An exciton in a square quantum well in a magnetic field

An electron and a hole with m_h/m_e = 1 lie between hard walls at z = 0 and 1.5. With p their relative momentum in the plane and r their distance, H = ½(p + A)² − 0.25∂²/∂z_e² − 0.25∂²/∂z_h² − 1/r, and A = (−y, x), in effective atomic units. In the continuum, enclose E, the lowest level with L_z = 0 that is even about the midplane, measured from (2/9)π² + 1.

Bounds are rounded outwards (lower ones down, upper ones up), with the costs Δ rounded down, and θ and the lowest K up. Percentages come from the printed bounds, and the one after “at most” is rounded up.

With ρ the distance in the plane, 1/r ≤ 1/ρ, and dropping the diamagnetic term gives the two-dimensional level n = 1/2, E ≥ −2 − 1, the last term being B(L_z − 1)/2.

Subband n is sin(nπz/1.5). The next six pairs of electron and hole subbands of even parity, (2, 2), (1, 3), (3, 1), (3, 3), (2, 4) and (4, 2), cost 3, 4, 4, 8, 9 and 9 times (2/9)π² more than the lowest, or at least Δ = 6.57, 8.77, 8.77, 17.5, 19.7 and 19.7. Hydrogen's ground state and the diamagnetic inequality give ⟨1/r⟩ ≤ √(2⟨K⟩) for the whole kinetic energy K. The ratio of that bound to K's excess over the threshold falls as K grows. So in the higher subbands it is greatest at their lowest K, about 9.78, where it's √19.56/6.57 ≤ θ = 0.68. So 0.32Δ is left after the attraction. Let V(ρ) be the elements of 1/r from the lowest subband, with V₁ the diagonal one. Keeping that subband alone, the planar well of depth V₁ bounds E from above. Completing a square with each higher subband's remaining cost gives the deeper well W = V₁ + ΣV²/(0.32Δ), which bounds it from below. The table shows three of the V. Its W sums five, unrounded, and charges the rest of the variance to the sixth Δ.
ρ | 1/ρ | V₁ | V to (2, 2) | V to (1, 3) | V to (3, 1) | variance of 1/r | W | 0.7/ρ + 0.24 + 0.5ρ²
0.06 | 16.7 | 5.35 | 2.1 | −1.1 | −1.1 | 18 | 10.2 | 11.9
0.09 | 11.1 | 4.56 | 1.6 | −0.86 | −0.86 | 8.7 | 7.12 | 8.02
0.1 | 10.0 | 4.36 | 1.5 | −0.80 | −0.80 | 7.1 | 6.49 | 7.25
0.2 | 5.00 | 3.09 | 0.81 | −0.44 | −0.44 | 1.5 | 3.61 | 3.76
0.3 | 3.33 | 2.42 | 0.49 | −0.27 | −0.27 | 0.47 | 2.60 | 2.62
0.4 | 2.50 | 1.99 | 0.32 | −0.18 | −0.18 | 0.19 | 2.06 | 2.07
0.5 | 2.00 | 1.68 | 0.22 | −0.12 | −0.12 | 0.084 | 1.72 | 1.77
0.8 | 1.25 | 1.15 | 0.084 | −0.048 | −0.048 | 0.012 | 1.15 | 1.44
1 | 1.00 | 0.942 | 0.050 | −0.029 | −0.029 | 0.0042 | 0.943 | 1.44
2 | 0.500 | 0.491 | 0.0081 | −0.0047 | −0.0047 | 1.1e-4 | 0.491 | 2.59
The last column is proved to exceed W, so E ≥ −1 − 0.24 − 0.7²/(2·0.5²) ≥ −2.22. The mean squared separation along z is 2.25·(1/6 − 1/π²) ≈ 0.147, so far out V₁ ≈ 1/ρ − 0.0735/ρ³.

Fine staircases put V₁'s level between −1.530 and −1.520, so E ≤ −1.520. All the V² add up to the variance of 1/r in the lowest subband, so W's sum can stop after a few terms, with the remainder charged to the next Δ:
terms | next Δ | lower | gap/binding | seconds
0 | 6.57 | −2.276 | 50% | 0.6
1 | 8.77 | −2.076 | 37% | 0.7
2 | 8.77 | −2.076 | 37% | 0.6
3 | 17.5 | −1.880 | 24% | 0.7
5 | 19.7 | −1.864 | 23% | 0.5
So one subband misses at most 23% of the binding energy, which is taken at the upper bound. The staircases' own error is 2.9% of the last gap.

The one-subband state has ⟨ρ⟩ ≈ 0.664 and ⟨V₁⟩ ≈ 1.71, and ⟨V²⟩/Δ is 0.25/6.57 ≈ 0.038 for (2, 2), 0.072/8.77 ≈ 0.0082 for (1, 3), 0.072/8.77 ≈ 0.0082 for (3, 1), 0.11/17.5 ≈ 0.0063 for (3, 3) and 0.027/19.7 ≈ 0.0014 for (2, 4) (uncertified).

Scaling the width, with each E measured from its own subband:
width | θ | lower | upper | gap/binding
0.45 | 0.2 | −2.1181 | −2.0949 | 1.1%
0.9 | 0.4 | −1.8562 | −1.7768 | 4.5%
1.2 | 0.54 | −1.794 | −1.633 | 9.9%
1.5 | 0.68 | −1.864 | −1.520 | 23%
1.8 | over 0.75 | not tried | – | –